Bottom of the lowest band, from local energies, in an orthorhombic lattice with space group Pmmm

A particle in the infinite continuum has H = −∇² + V, where

V = −0.1 C₁ − 0.1 C₂ − 0.05 C₃
C₁ = cos z
C₂ = cos x cos z
C₃ = cos y cos z

The coordinates are the phases bᵢ·r of the cell's reciprocal basis, so ∇² = ∂x² + 1.5∂y² + 0.5∂z², with energies in units of ħ²b₁²/2m. Reciprocal vectors G = (h, j, l) have integer entries, and |G|² = h² + 1.5j² + 0.5l². Bound the least energy E₀, which is measured from V's mean.

Bounds are rounded outwards (lower ones down, upper ones up). Percentages come from the printed numbers.

Term by term, V ≥ v = −(0.1×1 + 0.1×1 + 0.05×1) = −0.25. To improve on E₀ ≥ −0.25, write H = (∇ + ∇S)†·(∇ + ∇S) + ε, with S real and periodic. Here ε = V + ∇²S − |∇S|² is the local energy of exp(−S). The first term is nonnegative and annihilates exp(−S), so min ε ≤ E₀ ≤ max ε (Barta).

Build S from C₁, C₂ and C₃. Each symmetrized wave C below has −∇²C = tC, so its coefficient in ∇Cᵢ·∇Cⱼ is that in CᵢCⱼ times (tᵢ + tⱼ − t)/2.

wave | t | size at most
C₁ | 0.5 | 1
C₂ | 1.5 | 1
C₃ | 2 | 1
C₄ = cos x | 1 | 1
C₅ = cos y | 1.5 | 1
C₆ = cos 2z | 2 | 1
C₇ = cos x cos y | 2.5 | 1
C₈ = cos x cos 2z | 3 | 1
C₉ = cos y cos 2z | 3.5 | 1
C₁₀ = cos 2x | 4 | 1
C₁₁ = cos x cos y cos 2z | 4.5 | 1
C₁₂ = cos 2x cos 2z | 6 | 1
C₁₃ = cos 2y | 6 | 1
C₁₄ = cos 2y cos 2z | 8 | 1

C₁² = 1/2 + (1/2) C₆, so |∇C₁|² = 1/4 − (1/4) C₆
C₁C₂ = (1/2) C₄ + (1/2) C₈, so ∇C₁·∇C₂ = (1/4) C₄ − (1/4) C₈
C₁C₃ = (1/2) C₅ + (1/2) C₉, so ∇C₁·∇C₃ = (1/4) C₅ − (1/4) C₉
C₂² = 1/4 + (1/4) C₆ + (1/4) C₁₀ + (1/4) C₁₂, so |∇C₂|² = 3/8 + (1/8) C₆ − (1/8) C₁₀ − (3/8) C₁₂
C₂C₃ = (1/2) C₇ + (1/2) C₁₁, so ∇C₂·∇C₃ = (1/4) C₇ − (1/4) C₁₁
C₃² = 1/4 + (1/4) C₆ + (1/4) C₁₃ + (1/4) C₁₄, so |∇C₃|² = 1/2 + (1/4) C₆ − (1/4) C₁₃ − (1/2) C₁₄

For S = s₁C₁ + s₂C₂ + s₃C₃, ε has mean −0.25 s₁² − 0.375 s₂² − 0.5 s₃², and its terms include C₁ times −0.1 − 0.5 s₁, C₂ times −0.1 − 1.5 s₂ and C₃ times −0.05 − 2 s₃.

The coefficients −0.2, −1/15 and −0.025 would make ∇²S cancel V. Tuned for a term-by-term estimate, S = −0.2 C₁ − 0.067 C₂ − 0.025 C₃ gives
ε = −0.011995875 + 0.0005 C₂ − 0.0067 C₄ − 0.0025 C₅ + 0.009282625 C₆ − 0.0008375 C₇ + 0.0067 C₈ + 0.0025 C₉ + 0.000561125 C₁₀ + 0.0008375 C₁₁ + 0.001683375 C₁₂ + 0.00015625 C₁₃ + 0.0003125 C₁₄.
The waves add up to at most 0.03258 in size, so E₀ ≥ −0.0446.

Tuned for the true minimum, S = −0.15 C₁ − 0.071 C₂ − 0.025 C₃ gives
ε = −0.007827875 − 0.025 C₁ + 0.0065 C₂ − 0.005325 C₄ − 0.001875 C₅ + 0.004838625 C₆ − 0.0008875 C₇ + 0.005325 C₈ + 0.001875 C₉ + 0.000630125 C₁₀ + 0.0008875 C₁₁ + 0.001890375 C₁₂ + 0.00015625 C₁₃ + 0.0003125 C₁₄.
At (π, π/2, 0), ε ≈ −0.0324, and subdivision proves −0.0331 ≤ ε ≤ 0.032 everywhere.

Since min ε is concave in S, it can be maximized numerically, and then proved by subdivision. The listed waves join S in order of their terms' sizes in the last ε above. The shortfall is measured from the upper end of −0.0118838 ≤ E₀ ≤ −0.0118837, which Ritz's method and a Schur complement give in 757 fully symmetric functions (the ground state is positive, so it has that symmetry).

waves in S | rounded coefficients of C₁, C₂, C₃ | E₀ ≥ | relative shortfall | time
C₁, C₂ and C₃ | −0.15, −0.071, −0.026 | −0.0331 | 179% | 42 ms
+ C₄, C₈ | −0.17, −0.065, −0.027 | −0.0231 | 94% | 56 ms
+ C₅, C₆, C₁₂ | −0.20, −0.067, −0.024 | −0.0146 | 23% | 0.2 s
+ C₇, C₉, C₁₀, C₁₁, C₁₃, C₁₄ | −0.20, −0.066, −0.025 | −0.01284 | 8.0% | 0.6 s
+ 14 more from the previous row's ε | −0.20, −0.066, −0.025 | −0.011945 | 0.52% | 0.8 s

Add one wave to C₁, C₂ and C₃ and optimize again, for six of the eleven others. C₄ with a rounded coefficient of −0.014 gives E₀ ≥ −0.0232 (removing 47% of the shortfall), C₅ with −0.0042 gives −0.0288 (20%), C₆ with 0.0087 gives −0.0244 (41%), C₈ with 0.0041 gives −0.0235 (45%), C₉ with 0.0014 gives −0.0289 (20%) and C₁₂ with 0.00091 gives −0.0300 (15%).

Second-order perturbation theory gives −0.1²×(1/2)/0.5 − 0.1²×(1/4)/1.5 − 0.05²×(1/4)/2 ≈ −0.011979, which is provably too low, by about 0.80% of |E₀|.